Three qubits on a triangle with XX coupling, and one mode with anisotropic coupling

With Pauli matrices X, Y, Z and an untruncated oscillator a, in units of a's quantum,
H = Z₁ + Z₂ + 2Z₃ + 0.5(X₁X₂ + X₁X₃ + X₂X₃) + a†a + [(0.4(X₁ − X₃) + 0.2i(Y₁ − Y₃))a† + h.c.].
Bound the ground energy E from below, by sums of squares and by constraints on the ground state's moments.

Bounds are rounded outwards (lower ones down, upper ones up). Gaps and percentages come from the printed numbers.

H is real and commutes with Z₁Z₂Z₃(−1)^(a†a). A Ritz state with up to 8 quanta gives E ≤ −4.34286009, which is S ≈ 0.223 below the uncoupled level at −4.120. Dropping the square A†A with A = 0.4(X₁ − X₃) + 0.2i(Y₁ − Y₃) + a leaves −0.4 + 1.16Z₁ + Z₂ + 2.16Z₃ + 0.5(X₁X₂ + X₂X₃) + 0.82X₁X₃ + 0.08Y₁Y₃, so E ≥ −4.8661, a gap of 2.3 S.

Any other squares A†A may be dropped too, if what remains acts on the qubits alone. Letting A combine a, a† and qubit operators of the same symmetry gives −4.3546, closing 98% of that gap. Further terms in A, the best pair first, with the runners-up in brackets:
Z₁Z₂a and Z₁Z₂a†: −4.34321, 99.9% closed (in their place, the pair with Z₁a would reach about −4.34321 and that with X₁Z₂X₃a −4.34335).

Pruned and rounded, such a certificate is H = R + Σ Qᵢⱼvᵢ†vⱼ, with Q positive semidefinite and given by its lower triangle:
v = (X₁, iY₁, X₃, iY₃, Z₁Z₂X₃, a, a†, Z₁Z₂a),
Q = [0.246; −0.234, 0.293; −0.341, 0.395, 0.547; 0.289, −0.348, −0.475, 0.417; 0.051, −0.086, −0.108, 0.099, 0.031; 0.232, −0.013, −0.112, 0.054, −0.063, 0.842; 0.168, −0.213, −0.288, 0.254, 0.063, 0, 0.157; 0, 0, 0, 0, 0, 0, 0, 0.001].
Expanding reproduces H's terms with oscillators, here up to adjoints:
X₁a: 0.232 + 0.168 = 0.4
iY₁a: 0.013 − 0.213 = −0.2
X₃a: −0.112 − 0.288 = −0.4
iY₃a: −0.054 + 0.254 = 0.2
a†a: 0.842 + 0.157 + 0.001 = 1
Z₁Z₂X₃a: −0.063 + 0.063 = 0
What remains is R = −1.691 + 0.532Z₁ + Z₂ + 1.05Z₃ + 0.5(X₁X₂ + X₂X₃) + 0.216Z₁Z₂ + 1.182X₁X₃ + 0.696Y₁Y₃ + 0.172X₁Z₂X₃ + 0.198Z₁Z₂Z₃, whose lowest eigenvalue gives E ≥ −4.365. This short version closes 96% of the first gap.

Allowing every A that is linear in the oscillator is the same as minimizing ⟨H⟩ over moments of degree 2 with all ⟨A†A⟩ ≥ 0, and gives −4.34286010. An eigenstate also has ⟨[H, O]⟩ = 0.
A ground state has ⟨O†[H, O]⟩ ≥ 0 as well, since O cannot lower its energy. One case limits the fourth moment:
O = a²: ⟨0.8(X₁a†²a − X₃a†²a) + 0.4i(Y₁a†²a − Y₃a†²a) + 2a†²a²⟩ ≤ 0.

With O running over the products whose commutator fits the degree, and ⟨Oᵢ†[H, Oⱼ]⟩ a positive matrix, these constraints leave the bound at −4.34286010, a gap of 4.5e-8 S, both at degree 2 (103 moments, 0.2 s) and at degree 4 (251 moments, 2 s). The solver's residuals are bounded with the ground state's ‖aᵏψ‖ ≤ 1.2ᵏ, which follows from taking those powers for O. Maximizing ⟨H⟩ under all the constraints gives E ≤ −4.3428591 with no trial state.

With ⟨H⟩ held below the Ritz bound, the squares and commutators of degree 4, with the limits on fourth moments, enclose these moments of the equal mixture of ground states:
moment | optimum with squares of degree 2 (uncertified) | proved
⟨Z₁⟩ | −0.875 | [−0.8750, −0.8749]
⟨Z₂⟩ | −0.974 | [−0.9741, −0.9740]
⟨Z₃⟩ | −0.939 | [−0.9394, −0.9393]
⟨X₁X₂⟩ | −0.178 | [−0.1780, −0.1779]
⟨X₁X₃⟩ | −0.195 | [−0.1949, −0.1948]
⟨X₂X₃⟩ | −0.099 | [−0.0995, −0.0994]
⟨X₁a⟩ | −0.248 | [−0.2478, −0.2477]
⟨iY₁a⟩ | 0.182 | [0.1822, 0.1823]
⟨X₃a⟩ | 0.175 | [0.1754, 0.1755]